Six quantum particles joined as a network of 7 bonds: bounds from springs

Six distinguishable particles of mass 1, except that number 3 has mass 4, move in the three-dimensional continuum at zero total momentum. They are bonded along 12, 13, 14, 15, 25, 34, 46, and H = Σpᵢ²/2mᵢ + Σ_bonds v(r), with ħ = 1. Bound the ground-state energy E for v = −1/r and v = r⁴.

Bounds are rounded outwards (lower ones down, upper ones up), and the constants in their formulas in the safe direction. Percentages come from the printed numbers.

If the kinetic energy is at least Σap², with each p conjugate to its bond, then E is at least the sum of the lowest levels e(a) of ap² + v. The naive split divides each particle's 1/2m equally among its bonds. Any springs kr²/2 on the bonds give a split that wastes nothing: if their ground state has ⟨r²⟩ = (3/2)D on a bond, then a = kD²/2 and p = Σₗ⟨rₗ·r⟩pₗ/⟨r²⟩ (optimized Hall–Post). In the tables D, a and e are rounded down in turn, and sums count each bond of a row. For k = 1 the normal modes' z = ω² solve (z − 3)(4z⁴ − 38z³ + 108z² − 97z + 27) = 0, and are 0.598, 0.712, 3, 3.13, 5.06, so Σω = ΣD ≈ 7.368.
bonds | naive a | D | a
12, 15 | 1/8 + 1/4 = 3/8 | 1.08800 | 0.59187
13 | 1/8 + 1/16 = 3/16 | 0.81322 | 0.33066
14 | 1/8 + 1/6 = 7/24 | 1.05597 | 0.55753
25 | 1/4 + 1/4 = 1/2 | 1.15470 | 0.66666
34 | 1/16 + 1/6 = 11/48 | 0.84961 | 0.36091
46 | 1/6 + 1/2 = 2/3 | 1.31861 | 0.86936

For v = −1/r, scaling gives e(a) = −0.25/a. The best springs obey k ∝ 1/D^(3/2), solved by iteration (0.05 s) and rounded.
bond | naive e | e at k = 1 | tuned k | D | a | e
12 (×2) | −0.6667 | −0.4224 | 0.35 | 1.8187 | 0.5788 | −0.4320
13 | −1.3334 | −0.7561 | 1 | 0.9015 | 0.4063 | −0.6154
14 | −0.8572 | −0.4485 | 0.56 | 1.3291 | 0.4946 | −0.5055
25 | −0.5000 | −0.3751 | 0.28 | 2.0965 | 0.6153 | −0.4064
34 | −1.0910 | −0.6927 | 0.88 | 0.9803 | 0.4228 | −0.5913
46 | −0.3750 | −0.2876 | 0.15 | 3.1917 | 0.7640 | −0.3273
Summing over bonds gives E ≥ −5.4900 (naive), −3.4048 (k = 1) and −3.3099 (tuned k). Parabolas α + 0.164 kr²/2 that touch v lie above it, so envelope theory gives Σα + (3/2)Σω ≤ −4.4152 + 7.2715 × √0.164, and E ≤ −1.4704. A Gaussian with variances sD has ⟨H⟩ ≤ 1.8179/s − 4.5191/√s, so E ≤ −2.8084 at s = 0.647. Write it as exp(−ρ²/4s). Any function of this hyperradius ρ sees at most −0.48478∇² − 16.609/ρ in 15 dimensions, the operator that reproduces those terms, so E ≤ −2.9032. A sum of 50 Gaussians reaches −3.1225 (12 s).
Thus −3.3099 ≤ E ≤ −3.1225. Relative to the best upper bound, the three splits fall short by 76%, 9.0% and 6.0%, and the envelope misses by 53%. Tuning the springs closes 34% of the gap left at k = 1.

For v = r⁴, scaling gives e(a) ≥ 3.79967 a^(2/3). The best springs obey k ∝ D, solved by iteration (0.05 s) and rounded.
bond | naive e | e at k = 1 | tuned k | D | a | e
12 (×2) | 1.975 | 2.6785 | 0.87 | 1.16598 | 0.59138 | 2.6770
13 | 1.244 | 1.8169 | 0.71 | 0.93595 | 0.31098 | 1.7440
14 | 1.671 | 2.5738 | 0.87 | 1.15904 | 0.58436 | 2.6558
25 | 2.393 | 2.8996 | 0.91 | 1.21942 | 0.67657 | 2.9283
34 | 1.422 | 1.9260 | 0.73 | 0.96925 | 0.34289 | 1.8614
46 | 2.899 | 3.4610 | 1 | 1.32930 | 0.88351 | 3.4985
Summing over bonds gives E ≥ 13.579 (naive), 18.0343 (k = 1) and 18.0420 (tuned k). Parabolas α + 4 kr²/2 that touch v lie below it, so envelope theory gives Σα + (3/2)Σω ≥ −5.136 + 10.272 × √4, and E ≥ 15.408. A Gaussian with variances sD has ⟨H⟩ ≤ 2.5681/s + 136.98 s², so E ≤ 18.270 at s = 0.211. Functions of its hyperradius see at most −0.68483∇² + 0.53718 ρ⁴ in 15 dimensions, so E ≤ 18.200. A sum of 50 Gaussians reaches 18.099 (2.9 s).
Thus 18.0420 ≤ E ≤ 18.099. Relative to the best upper bound, the three splits fall short by 25%, 0.36% and 0.31%, and the envelope misses by 15%. Tuning the springs closes 12% of the gap left at k = 1.